Hydrogen in a spherical cavity: local-energy bounds

In atomic units, H = −½∇² − 1/r acts in the 3D continuum region r < 1.5, with ψ = 0 at r = 1.5. Bound E, the lowest level with ℓ = 0, from both sides. Levels are counted within that sector.

Bounds, including intermediate ones, are rounded outwards (lower ones down, upper ones up). Gaps and shortfalls come from the printed numbers.

Removing the wall at r = 1.5 lowers every level, to the Coulomb level n = 1, so E ≥ −1²/(2·1²) = −0.5000. A share 0.48 of the kinetic energy holds −1/r above its level n = 1, −0.5/0.48. The other 0.52 sees the empty cavity, whose lowest level exceeds 2.193, so E ≥ 0.52·2.193 − 0.5/0.48 ≥ 0.09869. The tangent 1/r ≤ (1/8)/r² + 2 turns the empty cavity's Bessel order 1/2 into 0. That function's first positive zero exceeds 2.404, so E ≥ 2.404²/4.5 − 2 ≥ −0.7158.

Put r = 1.5x and write the radial function as f(x). On 0 < x < 1,
  Hf = [−2x f″ − 4f′ − 6f]/(9x).
The boundary condition is f(1) = 0. If f > 0 inside, E lies between the extremes of the local energy e = Hf/f (Barta). For e to stay finite, f needs f′(0) = −(3/2)f(0) (the cusp) and f″(1) = −2f′(1).

Degree 2 allows:
  f = (1 − x)(2 − x) = 2 − 3x + x²,
  f′ = −3 + 2x,
  f″ = 2,
  9x·Hf = 6x − 6x²,
  e = 2/(6 − 3x).
Expand both polynomials in x^j(1 − x)^(1 − j):
j | numerator | denominator | ratio
0 | 2 | 6 | 0.333
1 | 2 | 3 | 0.667
The denominators are positive, so f has no other zero and e is a weighted mean of the ratios. Rows 0 and 1 prove 0.333 ≤ E ≤ 0.667.

Degree 7 does better:
  f = (1 − x)(8230 − 4115x − 640x² + 514x³ + x⁴ − 27x⁵ + 3x⁶) = 8230 − 12345x + 3475x² + 1154x³ − 513x⁴ − 28x⁵ + 30x⁶ − 3x⁷,
  f′ = −12345 + 6950x + 3462x² − 2052x³ − 140x⁴ + 180x⁵ − 21x⁶,
  f″ = 6950 + 6924x − 6156x² − 560x³ + 900x⁴ − 126x⁵,
  9x·Hf = 32370x − 48546x² + 13596x³ + 4758x⁴ − 2352x⁵ + 156x⁶ + 18x⁷,
  e = (10790 − 5392x − 860x² + 726x³ − 58x⁴ − 6x⁵)/(24690 − 12345x − 1920x² + 1542x³ + 3x⁴ − 81x⁵ + 9x⁶).
Expand both polynomials in x^j(1 − x)^(6 − j):
j | numerator | denominator | ratio
0 | 10790 | 24690 | 0.4370190
1 | 59348 | 135795 | 0.4370411
2 | 134030 | 306705 | 0.4369997
3 | 159166 | 364212 | 0.4370147
4 | 104890 | 240009 | 0.4370253
5 | 36396 | 83286 | 0.4370002
6 | 5200 | 11898 | 0.4370482
Rows 2 and 6, rounded outwards, prove 0.4369997 ≤ E ≤ 0.4370483. Subdivision sharpens that to 0.4370153 ≤ E ≤ 0.4370483, with e least near x = 0.54.

The next level in the sector is Δ ≈ 6.21 higher. Polynomials fitted to flatten e about a numerical solution's energy, checked exactly, give:
degree | lower | upper | gap/Δ | seconds
4 | 0.425 | 0.441 | 0.0026 | 0.005
6 | 0.43696 | 0.43707 | 1.8e-5 | 0.007
8 | 0.43701793 | 0.43701820 | 4.3e-8 | 0.01

At E ≈ 0.4370 the eigenfunction's series begins 1 − 1.5x + 0.422x² + 0.140x³ − 0.0626x⁴ − 0.00294x⁵, and f/8230 begins 1 − 1.5x + 0.422x² + 0.140x³ − 0.0623x⁴ − 0.00340x⁵. The printed f of degree 7 has ⟨r⟩ ≈ 0.6748, against 0.6748 for the eigenfunction (both uncertified). Its bounds are 5.3e-6 Δ apart, while its mean energy agrees with E to 1e-8 Δ. The comparison bounds fall short of the best upper bound by 0.15 Δ (free atom), 0.054 Δ (shared kinetic energy) and 0.19 Δ (inverse-square tangent).

The sector's lowest level of H + gr² is concave in g, with slope ⟨r²⟩. Local-energy bounds put it above 0.48998 at g = 0.1, above 0.38355 at g = −0.1 and below 0.43702 at g = 0. The two chords give 0.5296 ≤ ⟨r²⟩ ≤ 0.5347.